The equation of state of the Hubbard model on a two-dimensional net with hexagons and five sites per cell

Spin-½ electrons move on an infinite two-dimensional lattice with sites A, B, C, D and E in each cell. Each cell's bonds, with the far end's cell offset in brackets, are of four types:
  α: A–E, A–E(1,1)
  β: B–C, C–D
  γ: B–E, D–E(1,1)
  δ: A–E(1,0)
Coordination numbers are 3 for A, 2 for B, C and D, and 5 for E.

  H = −Σ_bonds t T_ij + Σ_sites U d_i,

with T_ij = Σ_σ (c†_iσ c_jσ + h.c.), n_i = n_i↑ + n_i↓ and d_i = n_i↑ n_i↓. Here t = 1 and U = 4. Let e(n) be the ground-state energy per site at n electrons per site. What do bounds on it prove about the chemical potential, the charge gap at n = 1 and phase separation?

Bounds are rounded outwards (lower ones down, upper ones up), and the lines' intercepts down. Percentages come from the printed numbers.

Lower bounds come from Anderson's argument. In a symmetry-averaged state equivalent terms have equal means, so one cell of H − μ Σ n_i has the same mean as any cluster operator h with the same total coefficient for each type of term. That mean is at least the lowest level of h over all particle numbers, or the sum of these if several clusters share h. The equivalent sites are B ~ D. The coefficients are optimized on the sites A00 B00 C00 E00 (I) and A00 E00 E10 E11 (II), and then on A00 B00 C00 D00 E00 A01 E11, there with T_ij and S_i·S_j allowed on further pairs (S_i the spin at i), in 1 s a point. Sites are named by position, so B10 is site B of cell (1,0). Upper bounds are from mean-field states or strips in matrix-product states of bond dimension up to 64. The gap between the two is given relative to the energy that the upper bound gains over uncorrelated sites, filled at random so as to minimize just the on-site terms.

At n = 1, with sites numbered from 1 as listed, the coefficients on four sites, at μ = 2, round to
  h on I = −0.37 T_14 − 2 T_23 − 2 T_24 − 0.39 d_1 + 8 d_2 + 4 d_3 + 3.41 d_4 + 0.19 n_1 − 4 n_2 − 2 n_3 − 1.7 n_4.
  h on II = −1.63(T_12 + T_14)/2 − T_13 + 4.39 d_1 + 0.59 d_3 − 2.19 n_1 − 0.3 n_3.
With 0, 1, 2, … electrons the lowest levels are about 0.00, −5.96, −9.69, −10.860, −10.861, −10.870, −9.70, −5.96, 0.00 on I; 0.00, −3.00, −4.46, −4.553, −4.553, −4.553, −4.46, −3.01, 0.00 on II. The proved minima give e ≥ [−10.8697 − 4.5530 + 2 × 5]/5 ≥ −1.085. A separate certificate, not shown, has less rounded coefficients, and its own minima over all particle numbers give −1.084.

The table's other lower bounds, including all those on 7 sites, come from separate certificates that are not shown. Unless stated otherwise, what follows uses the better lower bound in each row. Each certificate holds at every density, as a line of slope μ below e(n).
n | lower bound, 4 sites | lower bound, 7 sites | upper bound | uncorrelated sites | gap | the better bound's line
1/5 | −0.632 | −0.630 | −0.487 | 0 | 29% | −0.066 − 2.824n
2/5 | −1.090 | −0.966 | −0.758 | 0 | 27% | −0.532 − 1.085n
3/5 | −1.315 | −1.137 | −0.879 | 0 | 29% | −0.801 − 0.56n
4/5 | −1.309 | −1.148 | −0.847 | 0 | 36% | −1.608 + 0.574n
1 | −1.084 | −0.941 | −0.648 | 0 | 45% | −2.959 + 2.018n
6/5 | −0.509 | −0.348 | −0.047 | 0.800 | 36% | −4.46 + 3.426n
Exactly, e(0) = 0 and e(2) = 4.

Since e is convex, its slopes on either side of n lie between those of any chords to a lower and a higher density. The best chords give:
  n = 1/5: μ ≥ (−0.630 − 0)/0.2 ≥ −3.15 and μ ≤ (−0.758 + 0.630)/0.2 ≤ −0.64
  n = 2/5: μ ≥ (−0.966 + 0.487)/0.2 ≥ −2.40 and μ ≤ (−0.847 + 0.966)/0.4 ≤ 0.30
  n = 3/5: μ ≥ (−1.137 + 0.487)/0.4 ≥ −1.63 and μ ≤ (−0.648 + 1.137)/0.4 ≤ 1.23
  n = 4/5: μ ≥ (−1.148 + 0.758)/0.4 ≥ −0.98 and μ ≤ (−0.648 + 1.148)/0.2 ≤ 2.50
  n = 1: μ ≥ (−0.941 + 0.879)/0.4 ≥ −0.16 and μ ≤ (−0.047 + 0.941)/0.2 ≤ 4.47
  n = 6/5: μ ≥ (−0.348 + 0.648)/0.2 ≥ 1.50 and μ ≤ (4 + 0.348)/0.8 ≤ 5.44
The charge gap at n = 1, the jump of the slope, is at most 4.47 + 0.16 = 4.63. Chords cannot show that it is positive.

If two densities coexist, e is linear between them. That rules out these pairs, and any that enclose them:
  0 and 2/5: mixed with weights 1/2 and 1/2, they have energy at least −0.483, but e(1/5) ≤ −0.487;
  1/5 and 1: mixed with weights 1/2 and 1/2, they have energy at least −0.786, but e(3/5) ≤ −0.879;
  3/5 and 6/5: mixed with weights 1/3 and 2/3, they have energy at least −0.611, but e(1) ≤ −0.648;
  1 and 2: mixed with weights 4/5 and 1/5, they have energy at least 0.047, but e(6/5) ≤ −0.047.

At a given μ the density minimizes e − μn. A line a + sn and a trial value Φ of e − μn then require a + (s − μ)n ≤ Φ.
  At μ = −1.5 the state with n = 1/5 reaches −0.187, so n ≥ (−0.187 + 0.066)/(−2.824 + 1.5) ≥ 0.09 and n ≤ (−0.187 + 0.801)/(−0.56 + 1.5) ≤ 0.66.
  At μ = −0.5 the state with n = 3/5 reaches −0.579, so n ≥ (−0.579 + 0.066)/(−2.824 + 0.5) ≥ 0.22 and n ≤ (−0.579 + 2.959)/(2.018 + 0.5) ≤ 0.95.
  At μ = 1 the state with n = 1 reaches −1.648, so n ≥ (−1.648 + 0.801)/(−0.56 − 1) ≥ 0.54 and n ≤ (−1.648 + 4.460)/(3.426 − 1) ≤ 1.16.
  At μ = 2 the state with n = 1 reaches −2.648, so n ≥ (−2.648 + 1.608)/(0.574 − 2) ≥ 0.72 and n ≤ (−2.648 + 4.460)/(3.426 − 2) ≤ 1.28.